BeHe₃⁹⁺ as an irregular cluster: a two-sided bound from Temple's inequality, with the next level bounded by Sturmians

An electron moves around these fixed nuclei, with positions (x, y, z) in bohr:
  1: charge 4 at (0, −0.2, 0)
  2: charge 2 at (0.2, 0.8, 0)
  3: charge 2 at (−0.9, 0.4, 0.1)
  4: charge 2 at (1, 0.3, 0.2)
E is the ground-state energy. In atomic units, without the constant repulsion between the nuclei, H = −∇²/2 + V, where V is the sum over the nuclei of −(charge)/(distance from the nucleus). Write Δ for ∇².
A variational calculation with many Gaussians gives E ≈ −13.699 (computed). It guides the search, but the proof does not rely on it. The task is to bound E from both sides, without a basis set. Proved bounds are rounded outwards at each step, and the window comes from the printed bounds.

Let E₁ be the next level. On these states (H − E)(H − E₁) ≥ 0, as no level lies between. For a trial state with mean ⟨H⟩ < E₁ and variance σ² = ⟨H²⟩ − ⟨H⟩², that gives
  ⟨H⟩ − σ²/(E₁ − ⟨H⟩) ≤ E ≤ ⟨H⟩ (Temple's inequality).
E₁ may be replaced by a proved lower bound that is still above ⟨H⟩, but not by a variational estimate, which is too high. So first bound E₁ from below.

Let T = (k² − ∇²)/2. By the Birman–Schwinger principle, H has as many levels below −k²/2 as −kT⁻¹V has eigenvalues above k. For one nucleus of charge Z, that operator's eigenvalues are Z/n, and its eigenfunctions are the Sturmians of shell n, which are hydrogen-like orbitals that all have the exponent k. Keep the shells n ≤ N on each nucleus, and raise its other eigenvalues to Z/(N + 1). In the inner product ⟨f|T|g⟩, that gives
  −kT⁻¹V ≤ C + F,
where the number C is the sum of Z/(N + 1) over the nuclei, and F is the sum of Z(1/n − 1/(N + 1)) times the projection on each shell that is kept. F has finite rank, so its eigenvalues are those of a small matrix of the Sturmians' overlaps. These are polynomials times exponentials, such as (1 + kR) exp(−kR) for two 1s Sturmians a distance R apart. If C plus F's second largest eigenvalue on these states is at most k, then E₁ ≥ −k²/2. Here are the smallest such k, rounded up, as shells are added:
  N | size of the matrix | C | k | F's two largest eigenvalues | −k²/2, rounded down
  1 | 4 | 5.000 | 6.03 | 2.001, 1.021 | −18.2
  2 | 20 | 3.333 | 4.83 | 2.709, 1.496 | −11.7
  3 | 56 | 2.500 | 4.51 | 3.219, 2.009 | −10.2
At k = 4.51, the condition was verified in interval arithmetic, which proves E₁ ≥ −10.2.

Terms that are alike share a coefficient, and are written as sums:
  Σ is over all the nuclei
  Σ_A is over nucleus 1
  Σ_B is over nucleus 2
  Σ_D is over nucleus 4
  Σ_K is over the pair (2, 4), 0.96 apart
  Σ_L is over the pair (1, 2), 1.0 apart
  Σ_M is over the pair (1, 3), 1.1 apart
  Σ_N is over the pair (1, 4), 1.1 apart
  Σ_O is over the pair (2, 3), 1.2 apart
Inside a sum, a is the electron's distance from the first nucleus and b from the second. So |∇a| = 1 and Δa = 2/a, and c = ∇a·∇b is the cosine of the angle between the directions to the two nuclei. Also r² = x² + y² + z².

Now take ψ = P, with P a combination of Slater-like functions, so that Hψ = VP − ΔP/2. The variance is the mean square of Hψ/ψ − ⟨H⟩, the deviation of the local energy. The tables of regions show where that is large, but do not steer the search. Each round scans a fixed list of functions, with exponents and constants sized from the variational calculation, skipping any that are nearly combinations of those in use. Of the candidates that do not raise ⟨H⟩ too far, it keeps the one that gives the least σ². The others shown are sampled afterwards, favouring a low σ² or ⟨H⟩ but leaving out near-ties with the one kept. These rounds are only computed, and the last state is then treated rigorously.

Using the computed E, draw an exponent at random near 0.9√(−2E), and round it. Start with equal orbitals on all the nuclei, P = Σ(exp(−4.6a)).
Then ⟨H⟩ ≈ −9.29 and σ² ≈ 100. As ⟨H⟩ is above −10.2, this gives no lower bound yet.

Round 1. The variance comes from these regions:
  region | probability | share of σ² | mean deviation there
  within 0.2 of nucleus 1 | 6% | 1% | −2.8
  within 0.2 of nucleus 2 | 6% | 26% | 13
  within 0.2 of nucleus 3 | 6% | 29% | 15
  within 0.2 of nucleus 4 | 6% | 29% | 14
  in between | 56% | 9% | −2.3
  over 0.5 from every nucleus | 20% | 6% | −5
Some of the candidates have these Laplacians:
  f = Σ_N(exp(−4.6a)/(1 + b)), Δf = Σ_N((−9.2/(a(1 + b)) + 21.16/(1 + b) − 2/(b(1 + b)²) + 9.2c/(1 + b)² + 2/(1 + b)³) exp(−4.6a)).
  f = Σ_L(b² exp(−4.6a)), Δf = Σ_L((6 − 9.2b²/a + 21.16b² − 18.4bc) exp(−4.6a)).
  f = Σ_N(exp(−3.68a − 0.92b)), Δf = Σ_N((−7.36/a − 1.84/b + 0.8464(17 + 8c)) exp(−3.68a − 0.92b)).
With the coefficients that minimize σ² for each of the 90 candidates, the results include:
  function | its coefficient | ⟨H⟩ | σ²
  Σ_N(exp(−4.6a)/(1 + b)) | 120 | −13.38 | 9.32
  Σ_L(b² exp(−4.6a)) | 25 | −11.98 | 21.8
  Σ_N(exp(−3.68a − 0.92b)) | 67 | −13.40 | 4.06
Keep Σ_N(exp(−3.68a − 0.92b)). Rounded, P = Σ(exp(−4.6a)) + 70 Σ_N(exp(−3.68a − 0.92b)).
Then ⟨H⟩ ≈ −13.4 and σ² ≈ 4.1. Temple's correction is about 4.1/3.2 ≈ 1.3.

Round 2. The variance comes from these regions:
  region | probability | share of σ² | mean deviation there
  within 0.2 of nucleus 1 | 18% | 35% | −1.2
  within 0.2 of nucleus 2 | under 0.5% | 1% | −1.2
  within 0.2 of nucleus 3 | under 0.5% | 2% | 8
  within 0.2 of nucleus 4 | under 0.5% | 1% | 2.6
  in between | 57% | 45% | 0.2
  over 0.5 from every nucleus | 25% | 16% | 0.4
Some of the candidates have these Laplacians:
  f = Σ_K(ab exp(−3a − 3b)), Δf = Σ_K((2a/b + 2b/a − 6a(2 + c) − 6b(2 + c) + 2c + 18ab(1 + c)) exp(−3a − 3b)).
  f = Σ_M(exp(−4.6a)/(0.3 + b)), Δf = Σ_M((−9.2/(a(0.3 + b)) + 21.16/(0.3 + b) − 2/(b(0.3 + b)²) + 9.2c/(0.3 + b)² + 2/(0.3 + b)³) exp(−4.6a)).
  f = Σ_N(ab exp(−2.3a − 2.3b)), Δf = Σ_N((2a/b + 2b/a − 4.6a(2 + c) − 4.6b(2 + c) + 2c + 10.58ab(1 + c)) exp(−2.3a − 2.3b)).
  f = Σ_M(exp(−4.6a − 2.3b)), Δf = Σ_M((−9.2/a − 4.6/b + 5.29(5 + 4c)) exp(−4.6a − 2.3b)).
With the coefficients that minimize σ² for each of the 89 candidates, the results include:
  function | its coefficient | ⟨H⟩ | σ²
  Σ_K(ab exp(−3a − 3b)) | 24 | −13.387 | 3.92
  Σ_M(exp(−4.6a)/(0.3 + b)) | 40 | −13.613 | 1.05
  Σ_N(ab exp(−2.3a − 2.3b)) | no gain (meaning under about 1%)
  Σ_M(exp(−4.6a − 2.3b)) | 110 | −13.588 | 1.80
Keep Σ_M(exp(−4.6a)/(0.3 + b)). Rounded, P = Σ(exp(−4.6a)) + 100 Σ_N(exp(−3.68a − 0.92b)) + 40 Σ_M(exp(−4.6a)/(0.3 + b)).
Then ⟨H⟩ ≈ −13.62 and σ² ≈ 1.1. Temple's correction is about 1.1/3.4 ≈ 0.32.

Round 3. The variance comes from these regions:
  region | probability | share of σ² | mean deviation there
  within 0.2 of nucleus 1 | 22% | 27% | 0.5
  within 0.2 of nucleus 2 | under 0.5% | 2% | −5
  within 0.2 of nucleus 3 | under 0.5% | 2% | 3
  over 0.5 from every nucleus | 20% | 24% | −0.3
  elsewhere | 58% | 45% | −0.1
Some of the candidates have these Laplacians:
  f = Σ_A(exp(−15a)), Δf = Σ_A((225 − 30/a) exp(−15a)).
  f = Σ_M(ab exp(−2.3a − 2.3b)), Δf = Σ_M((2a/b + 2b/a − 4.6a(2 + c) − 4.6b(2 + c) + 2c + 10.58ab(1 + c)) exp(−2.3a − 2.3b)).
  f = Σ_L((a + b) exp(−2.3a − 2.3b)), Δf = Σ_L((2/a − 4.6(a + b)/a + 2/b − 4.6(a + b)/b − 9.2(1 + c) + 10.58(1 + c)(a + b)) exp(−2.3a − 2.3b)).
  f = y exp(−4.6√(0.3 + r²))/(0.3 + r²), Δf = (−23y/((0.3 + r²)√(0.3 + r²)) − 10y/(0.3 + r²)² + 21.16r²y/(0.3 + r²)² + 23r²y/((0.3 + r²)²√(0.3 + r²)) + 8r²y/(0.3 + r²)³) exp(−4.6√(0.3 + r²)).
  f = Σ_M(b exp(−4.6a)), Δf = Σ_M((2/b − 9.2b/a + 21.16b − 9.2c) exp(−4.6a)).
  f = Σ_L(a exp(−4.6b)), Δf = Σ_L((2/a − 9.2a/b + 21.16a − 9.2c) exp(−4.6b)).
With the coefficients that minimize σ² for each of the 88 candidates, the results include:
  function | its coefficient | ⟨H⟩ | σ²
  Σ_A(exp(−15a)) | −1.2 | −13.623 | 0.925
  Σ_M(ab exp(−2.3a − 2.3b)) | 31 | −13.652 | 0.711
  Σ_L((a + b) exp(−2.3a − 2.3b)) | 29 | −13.669 | 0.440
  y exp(−4.6√(0.3 + r²))/(0.3 + r²) | no gain
  Σ_M(b exp(−4.6a)) | no gain
  Σ_L(a exp(−4.6b)) | no gain
Keep Σ_L((a + b) exp(−2.3a − 2.3b)). Rounded, P = Σ(exp(−4.6a)) + 60 Σ_N(exp(−3.68a − 0.92b)) + 40 Σ_M(exp(−4.6a)/(0.3 + b)) + 30 Σ_L((a + b) exp(−2.3a − 2.3b)).
Then ⟨H⟩ ≈ −13.67 and σ² ≈ 0.44. Temple's correction is about 0.44/3.5 ≈ 0.13.

Round 4. The variance comes from these regions:
  region | probability | share of σ² | mean deviation there
  within 0.2 of nucleus 1 | 19% | 26% | within ±0.05
  within 0.2 of nucleus 2 | under 0.5% | 1% | −0.3
  within 0.2 of nucleus 3 | under 0.5% | 4% | 2
  over 0.5 from every nucleus | 24% | 25% | 0.2
  elsewhere | 57% | 44% | −0.1
Some of the candidates have these Laplacians:
  f = y² exp(−4.6√(0.1 + r²))/(0.1 + r²), Δf = (2/(0.1 + r²) − 32.2y²/((0.1 + r²)√(0.1 + r²)) − 14y²/(0.1 + r²)² + 21.16r²y²/(0.1 + r²)² + 23r²y²/((0.1 + r²)²√(0.1 + r²)) + 8r²y²/(0.1 + r²)³) exp(−4.6√(0.1 + r²)).
  f = Σ_K((b² − a²) exp(−15b)), Δf = Σ_K((30a²/b − 90b − 225a² + 60ac + 225b²) exp(−15b)).
  f = Σ_D(a² exp(−6a)), Δf = Σ_D((6 − 36a + 36a²) exp(−6a)).
  f = y² exp(−4.6√(0.3 + r²))/(0.3 + r²), Δf = (2/(0.3 + r²) − 32.2y²/((0.3 + r²)√(0.3 + r²)) − 14y²/(0.3 + r²)² + 21.16r²y²/(0.3 + r²)² + 23r²y²/((0.3 + r²)²√(0.3 + r²)) + 8r²y²/(0.3 + r²)³) exp(−4.6√(0.3 + r²)).
  f = Σ_O(exp(−2.3a − 2.3b)), Δf = Σ_O((−4.6/a − 4.6/b + 10.58(1 + c)) exp(−2.3a − 2.3b)).
With the coefficients that minimize σ² for each of the 87 candidates, the results include:
  function | its coefficient | ⟨H⟩ | σ²
  Σ_L(b² exp(−4.6a)) | 4.2 | −13.676 | 0.315
  y² exp(−4.6√(0.1 + r²))/(0.1 + r²) | 8.6 | −13.677 | 0.354
  Σ_K((b² − a²) exp(−15b)) | no gain
  Σ_D(a² exp(−6a)) | no gain
  y² exp(−4.6√(0.3 + r²))/(0.3 + r²) | 41 | −13.678 | 0.349
  Σ_O(exp(−2.3a − 2.3b)) | no gain
Keep Σ_L(b² exp(−4.6a)). Rounded, P = Σ(exp(−4.6a)) + 70 Σ_N(exp(−3.68a − 0.92b)) + 40 Σ_M(exp(−4.6a)/(0.3 + b)) + 30 Σ_L((a + b) exp(−2.3a − 2.3b)) + 4 Σ_L(b² exp(−4.6a)).
Then ⟨H⟩ ≈ −13.678 and σ² ≈ 0.32. Temple's correction is about 0.32/3.5 ≈ 0.091.

Round 5. The variance comes from these regions:
  region | probability | share of σ² | mean deviation there
  within 0.2 of nucleus 1 | 20% | 19% | within ±0.05
  within 0.2 of nucleus 2 | under 0.5% | 2% | −0.7
  within 0.2 of nucleus 3 | under 0.5% | 4% | 1.1
  over 0.5 from every nucleus | 24% | 35% | 0.3
  elsewhere | 56% | 40% | −0.11
Some of the candidates have these Laplacians:
  f = exp(−6√(0.3 + r²)), Δf = (36r²/(0.3 + r²) + 6r²/((0.3 + r²)√(0.3 + r²)) − 18/√(0.3 + r²)) exp(−6√(0.3 + r²)).
  f = Σ_L(exp(−4.6b)/(0.3 + a)), Δf = Σ_L((−9.2/(b(0.3 + a)) + 21.16/(0.3 + a) − 2/(a(0.3 + a)²) + 9.2c/(0.3 + a)² + 2/(0.3 + a)³) exp(−4.6b)).
  f = Σ_B(exp(−4.6a)/(0.3 + a)), Δf = Σ_B((−9.2/(a(0.3 + a)) + 21.16/(0.3 + a) − 2/(a(0.3 + a)²) + 9.2/(0.3 + a)² + 2/(0.3 + a)³) exp(−4.6a)).
  f = Σ_O(b² exp(−4.6a)), Δf = Σ_O((6 − 9.2b²/a + 21.16b² − 18.4bc) exp(−4.6a)).
  f = r² exp(−4.6√(0.1 + r²)), Δf = (6 + 21.16r⁴/(0.1 + r²) + 4.6r⁴/((0.1 + r²)√(0.1 + r²)) − 32.2r²/√(0.1 + r²)) exp(−4.6√(0.1 + r²)).
With the coefficients that minimize σ² for each of the 86 candidates, the results include:
  function | its coefficient | ⟨H⟩ | σ²
  exp(−6√(0.3 + r²)) | 54 | −13.688 | 0.214
  Σ_L(exp(−4.6b)/(0.3 + a)) | 0.88 | −13.676 | 0.308
  Σ_B(exp(−4.6a)/(0.3 + a)) | 0.13 | −13.676 | 0.308
  Σ_O(b² exp(−4.6a)) | no gain
  r² exp(−4.6√(0.1 + r²)) | −34 | −13.679 | 0.247
  Σ_O(exp(−2.3a − 2.3b)) | no gain
Keep exp(−6√(0.3 + r²)). Rounded, P = Σ(exp(−4.6a)) + 60 Σ_N(exp(−3.68a − 0.92b)) + 40 Σ_M(exp(−4.6a)/(0.3 + b)) + 20 Σ_L((a + b) exp(−2.3a − 2.3b)) + 6 Σ_L(b² exp(−4.6a)) + 54 exp(−6√(0.3 + r²)).
Then ⟨H⟩ ≈ −13.688 and σ² ≈ 0.22. Temple's correction is about 0.22/3.5 ≈ 0.063.
One more round still finds a gain, but only five rounds were planned, so stop here.

For the last state kept, integration with interval arithmetic on boxes, with separate bounds at the nuclei and far away, gives −13.6915 ≤ ⟨H⟩ ≤ −13.6845 and σ² ≤ 0.221. Temple's correction is at most 0.221/3.48 ≤ 0.0636, which proves −13.7551 ≤ E ≤ −13.6845, a window of 0.071.